Proving Temple's hypothesis for ¹A₁, ³A₁ and ³B₂ in two electrons on charges 3/2, 1, 1 and 1 (60° rhombus, R = 2 bohr)

Two electrons move in the continuum around fixed point charges: X(1), X(2), X(3) and X(4) go round a rhombus of side R, whose angle at X(1) is 60°, where R = 2. In atomic units Ĥ = h₁ + h₂ + 1/r₁₂, with h = −∇²/2 − (3/2)/r_X(1) − 1/r_X(2) − 1/r_X(3) − 1/r_X(4). Energies omit the Coulomb energy among the centres, 3·1/2 + 2·(3/2)/2 + (3/2)/3.464 ≈ 3.433. The point group is C2v, with X(1) at (0, 0, 1.54), X(2) at (0, 1.00, −0.19), X(3) at (0, 0, −1.92) and X(4) at (0, −1.00, −0.19). In each of the sectors ¹A₁ (totally symmetric), ³A₁ and ³B₂ (transforming like y), the levels are E₀ ≤ E₁ ≤ …, with each multiplet counted once. How much repulsion must a bound on E₁ keep for Temple's inequality to bound E₀?

Bounds are rounded outwards (lower ones and ρ down, upper ones up). Gaps and widths come from the printed numbers, and the gaps are rounded up.

For a normalized ψ of K symmetrized correlated Gaussians, λ = ⟨Ĥ⟩ is an upper bound and r = (Ĥ − λ)ψ is the residual. If λ < ρ ≤ E₁, then (Ĥ − E₀)(Ĥ − ρ) ≥ 0, which gives Temple's E₀ ≥ λ − ‖r‖²/(ρ − λ). Even with half its kinetic energy, h is certified to stay above −4. So with T the electrons' kinetic energy and any s > 0, Ĥ + c ≥ (T + s)/2 for c = 8 + s/2. Dividing the product by Ĥ + c discounts the residual's short wavelengths, and gives the weighted bound E₀ ≥ λ − μ(ρ + c)/(ρ − λ) for a certified μ ≥ 2⟨r|(T + s)⁻¹|r⟩. Both norms are rounded up far enough to cover the rounding of λ.

The states of h below −0.51 are counted by the eigenvalues above 1 of its Birman–Schwinger kernel. Expanding that in 1540 Sturmians, with a bound on the rest, shows that eigenvalue number 29 is at most 0.962, so there are only 28: 12×a₁ + 7×b₂ + 6×b₁ + 3×a₂. Gaussian orbitals |i⟩ approximate those, and 4×a₁ + 2×b₂ + b₁ + a₂ more, marked °, allow for correlation. Bounds on their residuals prove h ≥ Σ eᵢ|i⟩⟨i| − 0.51(1 − P), where P projects on all 36. These are the main ones used below, with their radius about the centre of charge, their mean inverse distance from each kind of centre (which shows where they sit) and their e:

orbital | √⟨r²⟩ | ⟨1/r_X(1)⟩ | ⟨1/r_X(2)⟩ | ⟨1/r_X(3)⟩ | e
1a₁ | 1.49 | 1.07 | 0.73 | 0.43 | −2.6039
2a₁ | 1.80 | 0.92 | 0.64 | 0.67 | −2.1137
1b₂ | 1.77 | 0.49 | 0.86 | 0.45 | −1.7877
3a₁ | 2.24 | 0.53 | 0.58 | 0.95 | −1.5209
4a₁ | 3.1 | 0.43 | 0.41 | 0.32 | −1.1325
2b₂ | 2.8 | 0.47 | 0.44 | 0.38 | −1.0862
6a₁ | 3.8 | 0.40 | 0.33 | 0.33 | −0.9299
3b₂ | 3.8 | 0.29 | 0.41 | 0.31 | −0.8911
7a₁ | 3.6 | 0.39 | 0.36 | 0.41 | −0.7429
8a₁ | 4.5 | 0.28 | 0.29 | 0.36 | −0.7284
13a₁° | 3.1 | 0.81 | 0.50 | 0.72 | −0.3780

Without repulsion a configuration has its bare energy, the sum of its e. A state with an electron outside P is only known to lie above −2.6039 − 0.51 = −3.1139, a ceiling on every bound from these orbitals. Bazley's projection restores part of the repulsion: by Cauchy–Schwarz, 1/r₁₂ is at least the operator that is (Q r₁₂ Q)⁻¹ on a set Q of configurations and 0 elsewhere, so that replacement lowers every level. A bound is set either by an eigenvalue of the matrix inside Q or by something left outside. Q starts from the lowest two configurations. Each later step adds the lowest one outside if that holds the bound down, and otherwise the one that gains most at that step. The first few give a certificate: with their bare energies D on a diagonal and a rounded matrix M ≥ Q r₁₂ Q, completing squares in D + M⁻¹ − x leaves as many negative ones as there are eigenvalues below x. That is done with the exact M⁻¹ and shown rounded, without terms under 0.0005, and rounding M and x can leave it a little below the table's row for the same configurations. The conclusions use each table's last row, and not these short certificates. Each table also shows how far below λ the two bounds on E₀ fall with that ρ, rounded up.

¹A₁ has 16·17/2 (a₁⊗a₁) + 9·10/2 (b₂⊗b₂) + 7·8/2 (b₁⊗b₁) + 4·5/2 (a₂⊗a₂) = 219 configurations. With K = 256 (100 s), λ = −4.5596404, ‖r‖² = 0.0286, s = 2, c = 9 and μ = 7.14×10⁻⁶.

added to Q | its bare energy | ρ set by | ρ | ρ − λ | Temple gap | weighted gap
nothing |  | 1a₁ 2a₁ | −4.718 | −0.1583596 | no bound | no bound
(1a₁)² | −2.6039 − 2.6039 = −5.2078 | Q's matrix | −4.638 | −0.0783596 | no bound | no bound
1a₁ 2a₁ | −2.6039 − 2.1137 = −4.7176 | (2a₁)² | −4.228 | 0.3316404 | 0.0863 | 0.0001028
(2a₁)² | −2.1137 − 2.1137 = −4.2274 | 1a₁ 3a₁ | −4.125 | 0.4346404 | 0.0659 | 0.0000801
1a₁ 3a₁ | −2.6039 − 1.5209 = −4.1248 | Q's matrix | −4.108 | 0.4516404 | 0.0634 | 0.0000774
1a₁ 6a₁ | −2.6039 − 0.9299 = −3.5338 | Q's matrix | −4.100 | 0.4596404 | 0.0623 | 0.0000762
2a₁ 3a₁ | −2.1137 − 1.5209 = −3.6346 | Q's matrix | −4.093 | 0.4666404 | 0.0613 | 0.0000751
all 219 |  | Q's matrix | −4.053 | 0.5066404 | 0.0565 | 0.0000698

In this order it takes two configurations to lift ρ above λ. For the first three, with x = −4.108:

rows of M | rows of M⁻¹, to four decimals | diagonal of D + M⁻¹ − x
1.754  −0.248  −0.425 | 0.6084  0.0830  0.1097 | −0.4914
−0.248  1.709  0.083 | 0.0830  0.5975  −0.0062 | −0.0121
−0.425  0.083  2.295 | 0.1097  −0.0062  0.4563 | 0.3369

The quadratic form is about −0.491(v₁ − 0.169v₂ − 0.223v₃)² + 0.361(v₃ + 0.034v₂)² + 0.0015v₂². Outside Q nothing is below 1a₁ 3a₁ at −4.1248, so E₁ ≥ −4.1248.

³A₁ has 16·15/2 (a₁⊗a₁) + 9·8/2 (b₂⊗b₂) + 7·6/2 (b₁⊗b₁) + 4·3/2 (a₂⊗a₂) = 183 configurations. With K = 256 (98 s), λ = −4.2910682, ‖r‖² = 0.0271, s = 2, c = 9 and μ = 5.35×10⁻⁶.

added to Q | its bare energy | ρ set by | ρ | ρ − λ | Temple gap | weighted gap
nothing |  | 1a₁ 3a₁ | −4.125 | 0.1660682 | 0.164 | 0.0001571
1a₁ 2a₁ | −2.6039 − 2.1137 = −4.7176 | 1a₁ 3a₁ | −4.125 | 0.1660682 | 0.164 | 0.0001571
1a₁ 3a₁ | −2.6039 − 1.5209 = −4.1248 | Q's matrix | −3.747 | 0.5440682 | 0.0499 | 0.0000517
1a₁ 7a₁ | −2.6039 − 0.7429 = −3.3468 | Q's matrix | −3.744 | 0.5470682 | 0.0496 | 0.0000515
1a₁ 8a₁ | −2.6039 − 0.7284 = −3.3323 | Q's matrix | −3.742 | 0.5490682 | 0.0494 | 0.0000513
1a₁ 13a₁° | −2.6039 − 0.3780 = −2.9819 | Q's matrix | −3.740 | 0.5510682 | 0.0492 | 0.0000511
2a₁ 7a₁ | −2.1137 − 0.7429 = −2.8566 | Q's matrix | −3.738 | 0.5530682 | 0.0490 | 0.0000510
all 183 |  | Q's matrix | −3.724 | 0.5670682 | 0.0478 | 0.0000498

Dropping the repulsion already gives ρ > λ. For the first three, with x = −3.746:

rows of M | rows of M⁻¹, to four decimals | diagonal of D + M⁻¹ − x
2.57  −0.33  0.00 | 0.3953  0.0485  0.0049 | −0.5763
−0.33  2.73  −0.38 | 0.0485  0.3775  0.0384 | −0.0013
0.00  −0.38  3.74 | 0.0049  0.0384  0.2713 | 0.6705

The quadratic form is about 0.670(v₃ + 0.007v₁ + 0.057v₂)² − 0.576(v₁ − 0.084v₂)² + 0.0005v₂². Outside Q nothing is below 1a₁ 4a₁ at −3.7364, so E₁ ≥ −3.746, against the table's −3.744.

³B₂ has 16·9 (a₁⊗b₂) + 7·4 (b₁⊗a₂) = 172 configurations. With K = 256 (110 s), λ = −3.936739, ‖r‖² = 0.0262, s = 2, c = 9 and μ = 8.72×10⁻⁶.

added to Q | its bare energy | ρ set by | ρ | ρ − λ | Temple gap | weighted gap
nothing |  | 2a₁ 1b₂ | −3.902 | 0.034739 | 0.755 | 0.001280
1a₁ 1b₂ | −2.6039 − 1.7877 = −4.3916 | 2a₁ 1b₂ | −3.902 | 0.034739 | 0.755 | 0.001280
2a₁ 1b₂ | −2.1137 − 1.7877 = −3.9014 | 1a₁ 2b₂ | −3.691 | 0.245739 | 0.107 | 0.000189
1a₁ 2b₂ | −2.6039 − 1.0862 = −3.6901 | Q's matrix | −3.497 | 0.439739 | 0.0596 | 0.000110
3a₁ 2b₂ | −1.5209 − 1.0862 = −2.6071 | 1a₁ 3b₂ | −3.495 | 0.441739 | 0.0594 | 0.000109
1a₁ 3b₂ | −2.6039 − 0.8911 = −3.4950 | Q's matrix | −3.492 | 0.444739 | 0.0590 | 0.000108
2a₁ 3b₂ | −2.1137 − 0.8911 = −3.0048 | Q's matrix | −3.488 | 0.448739 | 0.0584 | 0.000108
all 172 |  | Q's matrix | −3.469 | 0.467739 | 0.0561 | 0.000104

Dropping the repulsion already gives ρ > λ. For the first three, with x = −3.499:

rows of M | rows of M⁻¹, to four decimals | diagonal of D + M⁻¹ − x
2.42  0.00  −0.10 | 0.4138  0.0007  0.0144 | −0.4788
0.00  2.47  −0.12 | 0.0007  0.4057  0.0169 | 0.0033
−0.10  −0.12  2.88 | 0.0144  0.0169  0.3484 | 0.1573

The quadratic form is about −0.479(v₁ − 0.001v₂ − 0.030v₃)² + 0.158(v₃ + 0.107v₂)² + 0.0015v₂². Outside Q nothing is below 1a₁ 3b₂ at −3.4950, so E₁ ≥ −3.499, against the table's −3.497.

Below, E₀ is enclosed by λ and the smallest gap. Separate Ritz calculations bound E₁ from above. The width of E₀'s enclosure is given relative to the ionization energy (the ion's ground energy, from a separate trial function, less this level's upper bound: −2.603 + 4.559 = 1.956 for ¹A₁, −2.603 + 4.291 = 1.688 for ³A₁, −2.603 + 3.936 = 1.333 for ³B₂).

sector | leading configurations of E₀ → E₁ (uncertified) | E₀ | width | E₁ | E₁ − E₀
¹A₁ | (1a₁)² (91%) → 1a₁ 2a₁ (81%) | [−4.5597102, −4.5596404] | 0.0036% | [−4.053, −4.013] | [0.506, 0.547]
³A₁ | 1a₁ 2a₁ (98%) → 1a₁ 3a₁ (96%) | [−4.2911180, −4.2910682] | 0.0030% | [−3.724, −3.705] | [0.567, 0.587]
³B₂ | 1a₁ 1b₂ (98%) → 2a₁ 1b₂ (96%) | [−3.936843, −3.936739] | 0.0078% | [−3.469, −3.457] | [0.467, 0.480]

The lowest triplet is ³A₁, as the same methods give ³B₂ ≥ −3.936843, ³B₁ ≥ −3.6188 and ³A₂ ≥ −3.2085.